Rotational levels of ⁷Li²⁸Si up to J = 80

For the ⁴Σ⁻ state of ⁷Li²⁸Si, with electron spin ignored, let ρ = r/(2.378 Å) > 0 be the scaled bond length and z = 1 − 1/ρ. At rotational quantum number J, in cm⁻¹,

H_J = 0.5315(−d²/dρ² + J(J + 1)/ρ²) + V, V = 97600z² − 50000z³ − 94000z⁴ − 45000z⁵ + 650000z⁶.

The constant B = 0.5315 belongs to the reduced mass 5.6093 u. V was fitted to CCSD(T)/def2-TZVPP energies from 1.98 to 3.09 Å (rms error 2 cm⁻¹ about its unrounded minimum) and made to keep a single well outside that range; the rounded numbers define H_J.

Bound the lowest eigenvalue E(J) for J ≤ 80, and the rotational constant B₀ = 0.5315⟨1/ρ²⟩ of the J = 0 state. All claims are about this model, not about experiment.

Bounds, including the coefficients of linear ones, the range of B₀'s percentage change and any figure marked "at least", are rounded outwards (lower ones down, upper ones up). Gaps and percentages come from the printed numbers.

By Sturm's theorem V ≥ 76180(z − 0.0002)² − 0.02 for all z < 1. The right side is Kratzer's potential, 76180/ρ² − 152329.5/ρ + 76149.51. Its 1/ρ² term joins the centrifugal one, leaving a Coulomb problem at any J. With g = 76180/0.5315 = 143330.198 and n = ½ + √(g + (J + ½)²),

E(J) ≥ 76180·0.9998²·(1 − g/n²) − 0.02.

At J = 0, n = 379.090079 and E ≥ 200.8; at J = 80, n = 387.553546 and E ≥ 3481.7. The curve 75000(z + 0.002)² − 2, also under V and with its own g = 141110.066, gives a lower bound β on the next level when n is raised by 1.

Trial functions ρ^p exp(−bρ) have rational moments. For J = 0 take p = 427.4 and b = 426, so that (854.8 − k)⟨zᵏ⁺¹⟩ = (2.8 − 2k)⟨zᵏ⟩ + k⟨zᵏ⁻¹⟩ and ⟨z⟩ = 0.00328, ⟨z²⟩ = 0.001174304, ⟨z³⟩ = 6.030×10⁻⁶, ⟨z⁴⟩ = 4.113×10⁻⁶, ⟨z⁵⟩ = 3.21×10⁻⁹ and ⟨z⁶⟩ = 2.42×10⁻⁸. The kinetic energy is 0.5315·426²/853.8 = 112.9708 and ⟨V⟩ = 114.6120 − 0.3015 − 0.3866 − 0.0001 + 0.0157. The sum ε, rounded up below, is an upper bound, and with the variance σ² Temple's lower bound is ε − σ²/(β − ε).

J | Kratzer's bound | p | b | ε | σ² | β | Temple's bound
0 | 200.8 | 427.4 | 426 | 226.911 | 24.3 | 595.9 | 226.844
20 | 422.4 | 427.4 | 425 | 448.447 | 24.7 | 816.7 | 448.379
40 | 1058.9 | 426.2 | 421 | 1086.187 | 26.0 | 1450.7 | 1086.115
60 | 2089.4 | 424.84 | 415 | 2123.421 | 27.9 | 2477.1 | 2123.341
80 | 3481.7 | 422.2 | 406 | 3533.000 | 30.9 | 3863.1 | 3532.905

At J = 80 the gap between the bounds, relative to the rotational energy 3306, is 1.6% with Kratzer's curve (200 ms) and 0.0029% with Temple's (60 ms, given β). Mixing in the powers ρ^(p−2) to ρ^(p+2) gives [3532.973684, 3532.973711], or 8.2×10⁻⁷% (3 ms, given β, p and b), and with ρ^(p−4) to ρ^(p+4) the gap is 3.0×10⁻⁸% (5 ms). Those nine functions give 226.892313 ≤ E(0) ≤ 226.892314, 448.427699 ≤ E(20) ≤ 448.427700, 1086.166969 ≤ E(40) ≤ 1086.166970, 2123.398652 ≤ E(60) ≤ 2123.398653 and 3532.973707 ≤ E(80) ≤ 3532.973708.

H_J is linear in λ = J(J + 1), so E is a minimum of linear functions and concave in λ. It lies above the chord from λ = 0 to 6480, and below the line given by the J = 0 trial function, whose ⟨1/ρ²⟩ is 852²/(854.8·853.8). For all 81 values of J at once,

226.892 + 0.510197λ ≤ E(J) ≤ 226.911 + 0.528643λ.

At J = 40 (λ = 1640) this reads 1063.61508 ≤ E ≤ 1093.88552. The chord loses 23 there, against 27 for Kratzer's curve.

B₀ is the slope at λ = 0, so it lies between the slopes of the chords on either side. The operator is just as well defined for the unphysical λ = ±¼. Thirteen functions give E ≥ 226.76014256 at λ = −¼, E ≤ 226.89231305 at 0 and E ≥ 227.02448316 at ¼, so 0.5286804 ≤ B₀ ≤ 0.5286820. Zero-point motion thus changes the rotational constant of ⁷Li²⁸Si by −0.5305% to −0.5301%. Dunham's first-order estimate, with ω = 2√(0.5315·97600) and a₁ = −50000/97600 − 2, is B + 3B²(1 + a₁)/ω = 0.52868643, too high by at least 4.4×10⁻⁶.

Concavity also makes the rigid rotor E(0) + B₀λ an upper bound. Its certified excess, beside the usual centrifugal estimate (0.5315²/97600)λ², is:

J | excess | estimate
20 | [0.51038, 0.51106] | 0.510570
40 | [7.7611, 7.7639] | 7.7847
60 | [38.4639, 38.4698] | 38.772
80 | [119.767, 119.778] | 121.54

At J = 80 the estimate is too high by at least 1.7.

Gaps and ratios use the printed bounds unless stated. Intermediate decimals and uncertified values are each rounded from full precision.